Ground-state conditions on ⟨X⟩ for the transverse-field Ising antiferromagnet on the line graph of the kagome lattice, J = (1, 1, 1), h = 7

Spins 1/2 with Pauli matrices X, Y, Z sit on the infinite line graph of the kagome lattice (a site on each of its bonds, with two sites joined if those bonds meet). Its 2D cell has six sites (A1 to A6), and A2(0,1) is A2 shifted by (0,1) cells. Each cell's 18 bonds form three symmetry classes:
class 1, J₁ = 1: A1–A3, A1–A5, A2–A4, A2–A6, A3–A5, A4–A6 (making triangles)
class 2, J₂ = 1: A1–A2, A1–A2(0,1), A3–A4, A3–A4(1,0), A5–A6(1,0), A5–A6(0,1) (making chains)
class 3, J₃ = 1: A1–A4, A1–A6(0,1), A2–A3, A2–A5(0,−1), A3–A6(1,0), A4–A5(−1,0) (making hexagons)
H = Σ J ZᵢZⱼ − h Σ Xᵢ counts each bond once, with h = 7. Bound x, the mean of ⟨X⟩ over the sites, from both sides, for every periodic state that has the least energy per site, e.

Bounds and ranges are rounded outwards (lower ends down, upper ends up). Widths and percentages come from the printed numbers.

Let z₁, z₂, z₃ be the means of ⟨ZZ⟩ over each class and x that of ⟨X⟩ over the sites. Then e = z₁ + z₂ + z₃ − 7x. A ground state is stationary, ⟨[H, O]⟩ = 0 for any local O. It is also stable, ⟨P†[H, P]⟩ ≥ 0, as no local operator P can lower its energy (Bratteli–Kishimoto–Robinson). Both conditions are linear in the state, so they survive averaging over symmetries.

Call A1 site 0 and its neighbours A3, A5, A2, A2(0,1), A4, A6(0,1) sites 1 to 6. Then
  [H, Z₀]/2i = 7Y₀
  [H, Y₀]/2i = −7Z₀ − X₀Z₁ − X₀Z₂ − X₀Z₃ − X₀Z₄ − X₀Z₅ − X₀Z₆
For P = aZ₀ + ibY₀, stability reads a²(7x) + 2ab(7) + b²(7x − 2z₁ − 2z₂ − 2z₃) ≥ 0 for all real a and b. So x > 0 and, since |⟨ZZ⟩| ≤ 1, the determinant gives 7x² + 6x ≥ 7. That alone proves x ≥ 0.659.
Stationarity of Y₀Z₁, with equivalent strings merged, is
  −x + 7⟨Y₀Y₁⟩ − 7z₁ − ⟨X₀Z₁Z₂⟩ − ⟨X₀Z₁Z₃⟩ − ⟨X₀Z₁Z₄⟩ − ⟨X₀Z₁Z₅⟩ − ⟨X₀Z₁Z₆⟩ = 0.

Any state bounds e from above. These repeat a unit along the given cell vectors, perhaps with commuting or disjoint gates on top, so that interval arithmetic can evaluate them on the infinite lattice.
optimized unit | repeated by | e ≤
six unentangled spins | (1,0) (0,1) | −7 + 10⁻⁶
six spins with 18 commuting gates exp(−iθSᶻSᶻ), one a bond, in local axes | (1,0) (0,1) | −7.0911
one 12-site cluster | (1,0) (1,−2) | −7.0629
one 12-site cluster joined by three 4-site gates | (1,0) (1,−2) | −7.0898

The matrix ⟨P†Q⟩ over any list of operators is positive semidefinite in every state. A ground state averaged over symmetries keeps its energy, so entries can be equated under translations and 12 point operations, and many vanish or coincide by spin symmetries and time reversal. Optimizing over the remaining entries, or moments, is a semidefinite program, whose dual certificate is verified in interval arithmetic. The list is centred on A1, with 1 included, and reach is the sum of an operator's sites' distances from the centre, in bonds. This positivity uses X, Y, Z to reach 3 (129); H's own bond strings to reach 4 (42); other Pauli strings on bonds to reach 2 (104). Stability uses X, Y, Z to reach 1 (21); bond strings to reach 1 (54). The equations come from those short products O of two listed operators whose commutator needs no new moment. Each row minimizes and maximizes x, and also e where no trial energy is assumed.
row | constraints | moments | equations | x | width, of the possible 2 | e | seconds for x
1 | positivity, and e at most the unentangled state's | 1386 | 0 | 0.953 to 1.000 | 2.4% | ≥ −7.0928 | 3
2 | positivity, and e at most the best trial state's | 1386 | 0 | 0.985 to 0.992 | 0.35% | ≥ −7.0928 | 4
3 | positivity and stationarity, with no trial state | 1386 | 38 | −0.977 to 0.989 | 98% | −7.0928 to 7.1320 | 2
4 | row 3, and stability for P on one site | 1386 | 38 | 0.973 to 0.989 | 0.80% | −7.0928 to −7.0015 | 3
5 | row 3, and stability for sums of one-site operators | 1386 | 38 | 0.987 to 0.989 | 0.10% | −7.0928 to −7.0891 | 4
6 | row 5, with bond strings in those sums | 1446 | 58 | 0.988 to 0.989 | 0.050% | −7.0928 to −7.0925 | 4
7 | row 6 without stationarity | 1446 | 0 | 0.988 to 0.989 | 0.050% | −7.0928 to −7.0924 | 5
8 | row 6, and e at most the best trial state's | 1446 | 58 | 0.988 to 0.989 | 0.050% | ≥ −7.0928 | 5
9 | row 8 with longer lists | 3581 | 73 | 0.988 to 0.989 | 0.050% | ≥ −7.0927 | 41

Row 9 takes products of spins two steps apart to reach 2 (180) for positivity. The trial energy alone (row 2) leaves a window of 0.007, stability and stationarity alone (row 6) leave 0.001, and together (row 8) they leave 0.001. With no wavefunction at all, the conditions prove e ≤ −7.0925, which beats every trial state here.

The rows' certificates aren't printed. Row 9 gives the best lower bound on e, and row 6 the best upper one. So −7.0927 ≤ e ≤ −7.0925.
The result is 0.988 ≤ x ≤ 0.989, from row 6. The unentangled state has 1.000, which is ruled out, and the best trial state has 0.989. Row 8 also bounds other symmetry-averaged means:
mean | proved range
z₁ | −0.054 to −0.053
z₂ | −0.060 to −0.059
z₃ | −0.060 to −0.059
ZZ on A1–A6 (2 steps apart) | 0.009 to 0.011
ZZ on A1–A5(−1,0) (2 steps apart) | 0.004 to 0.006
ZZ on A1–A2(1,0) (3 steps apart) | −0.003 to −0.001

At other fields, row 6 needs no trial state to give:
h | x | e | width of e's range, relative to its lower end
1 | 0.592 to 0.844 | −1.3986 to −1.2921 | 7.6%
3 | 0.950 to 0.955 | −3.1864 to −3.1815 | 0.15%
5 | 0.979 to 0.980 | −5.1237 to −5.1229 | 0.016%
9 | 0.992 to 0.993 | −9.0743 to −9.0741 | 0.0022%
11 | 0.994 to 0.995 | −11.0620 to −11.0618 | 0.0018%
15 | 0.997 to 0.998 | −15.0467 to −15.0464 | 0.0020%